A lower bound from overlapping impurity models for an acyclic C₁₄H₁₆ dianion in the Hubbard model

The neutral parent is C₁₄H₁₆, with the SMILES [CH2]C([CH2])=CC=C(C=C)C=CC=CC=C. Its 14 carbons, numbered in that order, have one π orbital each, and the 13 bonds are 1–2–3, 4–5–6–7–8, 9–10–11–12–13–14, 2–4 and 6–9. The Hamiltonian is H = −t Σ hᵢⱼ + U Σ nᵢ↑nᵢ↓, where hᵢⱼ = Σσ (c†ᵢσ cⱼσ + h.c.) hops along a bond. Here t = 1 and U = 2, so energies are in units of t.

We bound E₀, the lowest energy of this finite lattice model with 16 π electrons, by writing H as small impurity models plus free electrons.

Bounds are rounded outwards (lower ones down, upper ones up). Gaps and their percentages come from the printed numbers.

The Hückel levels are ±2.104, ±1.822, ±1.665, ±1.194, ±0.874, ±0.542 and 0 (twice), so 16 free electrons close a shell below a gap of 0.542. The best determinant found, with Sᶻ = 1, gives −7.149 and a matrix-product state of bond dimension 320 gives E₀ ≤ −8.087. The difference, 0.938, serves as the correlation energy.

Let P be the spin-summed density matrix of free electrons at a temperature τ. For τ = 0.5, the best of seven tried for single atoms, the chemical potential is 0.35 and the occupations, each rounded from its full value, are 1.99, 1.97 (×2), 1.91, 1.84, 1.71, 1.34 (×2), 0.81, 0.52, 0.31, 0.13, 0.10 and 0.06. In P, atom i is tied to just one other orbital, its bath fᵢ ∝ Σ Pᵢⱼcⱼ over j ≠ i. Since 2n↑n↓ = (n − 1)² + (n − 1), we take from H, for each atom, the two-orbital piece (nᵢ − 1)² − vΣσ(c†ᵢσfᵢσ + h.c.) + a(nᵢ − 1) + b(Σσ f†ᵢσfᵢσ − 1), with fᵢ normalized. What remains has no interaction, and the lowest energies of all the parts add up to a lower bound, although the fᵢ overlap. A piece's lowest energy is taken over all electron numbers. Below, fᵢ is row i of 100P, rounded and without its smallest entries, for the first of the equivalent atoms; v, a and b are tuned; and the slack is the piece's mean in the symmetry-averaged trial state less its bound.

atoms | fᵢ ∝ | v | a | b | energy ≥ | slack
1, 3 | 55c₂ − 11c₃ − 8c₅ − 7c₄ | 0.18 | −0.85 | −0.09 | −0.1864 | 0.061
2 | 55c₁ + 55c₃ + 46c₄ − 6c₆ − 5c₅ | 0.86 | −0.8 | −0.46 | −1.3095 | 0.042
4 | 57c₅ + 46c₂ − 7c₁ − 7c₃ − 7c₇ − 7c₉ − 6c₆ + 3c₈ | 0.41 | −0.63 | −0.28 | −0.4810 | 0.109
5 | 57c₄ + 49c₆ − 8c₁ − 8c₃ − 8c₈ − 7c₁₀ − 5c₂ − 5c₉ − 4c₇ | 0.54 | −0.62 | −0.26 | −0.7126 | 0.067
6 | 49c₅ + 49c₉ + 47c₇ − 7c₈ − 7c₁₁ − 6c₂ − 6c₄ − 6c₁₀ | 0.52 | −0.67 | −0.39 | −0.6675 | 0.080
7 | 64c₈ + 47c₆ − 7c₄ − 7c₁₀ − 5c₉ − 4c₅ | 0.63 | −0.6 | −0.37 | −0.8646 | 0.059
8 | 64c₇ − 8c₅ − 8c₉ − 7c₆ + 3c₄ + 3c₁₀ | 0.35 | −0.68 | −0.22 | −0.3944 | 0.056
9 | 56c₁₀ + 49c₆ − 8c₈ − 8c₁₂ − 7c₄ − 7c₁₁ − 5c₅ − 5c₇ | 0.44 | −0.72 | −0.31 | −0.5448 | 0.112
10 | 56c₉ + 54c₁₁ − 8c₁₃ − 7c₅ − 7c₇ − 7c₁₂ − 6c₆ + 3c₈ + 3c₁₄ | 0.51 | −0.69 | −0.33 | −0.6584 | 0.055
11 | 55c₁₂ + 54c₁₀ − 10c₁₄ − 7c₆ − 7c₉ − 6c₁₃ | 0.47 | −0.69 | −0.34 | −0.5865 | 0.096
12 | 55c₁₁ + 53c₁₃ − 9c₁₄ − 8c₉ − 7c₁₀ | 0.43 | −0.68 | −0.3 | −0.5201 | 0.096
13 | 63c₁₄ + 53c₁₂ − 8c₁₀ − 6c₁₁ | 0.61 | −0.67 | −0.41 | −0.8301 | 0.063
14 | 63c₁₃ − 10c₁₁ − 9c₁₂ + 3c₁₀ | 0.33 | −0.73 | −0.2 | −0.3729 | 0.083

The 14 pieces add up to at least −8.3152. H's one-body matrix less theirs has eigenvalues e = 0.0057, 0.3654, 0.6113, 0.8264, 0.8560, 0.9193, 0.9212, 0.9227, 0.9237, 0.9681, 1.2069, 1.6218, 1.7736 and 2.0078, and the remainder is Σ e(n − 1) over those orbitals, plus (U/2)(16 − 14) = 2. With 16 electrons Σ e(n − 1) is at least −3.074, so E₀ ≥ 2 − 3.074 − 8.3152 = −9.3892. The 14 pieces' slacks add up to 1.040, which is 80% of the 1.3022 between this and the upper bound. The pieces take so much hopping that the gap at the Fermi level shrinks from 0.542 to almost nothing in the remainder.

With P unrounded, τ sets how far the baths reach. A piece can also be a bond with its baths (orthogonalized to it and each other), any one-body terms and tuned shares of U. Each bound is found and verified in about 0.2 s for atoms and 1 s for bonds, and gaps are shares of the correlation energy.

τ | neighbours' share of Σ Pᵢⱼ², i ≠ j | E₀ ≥ from 14 atoms | gap | E₀ ≥ from 13 bonds | gap
0.1 | 84% | −9.553 | 156% | −8.635 | 58%
0.2 | 89% | −9.459 | 146% | −8.651 | 60%
0.3 | 92% | −9.412 | 141% | −8.622 | 57%
0.5 | 96% | −9.370 | 137% | −8.545 | 49%
0.7 | 98% | −9.405 | 141% | −8.519 | 46%
1 | 99% | −9.471 | 148% | −8.545 | 49%
2 | 99.8% | −9.560 | 157% | −8.625 | 57%

At τ = 0.7, the 14 connected triples with their baths (up to six orbitals, 32 s) give E₀ ≥ −8.273, a gap of 20%. Without baths, the bounds and gaps are −12.401 (460%) for atoms, −10.627 (271%) for bonds, −9.265 (126%) for triples and −8.631 (58%) for connected sets of four. At best, −8.273 ≤ E₀ ≤ −8.087. At other U, the best of those temperatures give:

U | best determinant | E₀ ≤ | τ | E₀ ≥ from atoms | gap | τ | E₀ ≥ from bonds | gap
0.5 | −14.064 | −14.127 | 0.1 | −14.261 | 213% | 0.1 | −14.173 | 73%
1 | −11.737 | −11.988 | 0.1 | −12.449 | 184% | 0.1 | −12.135 | 59%
4 | 0.298 | −1.529 | 1 | −3.859 | 128% | 1 | −2.444 | 50%
8 | 10.761 | 8.794 | 2 | 5.417 | 172% | 1 | 7.485 | 67%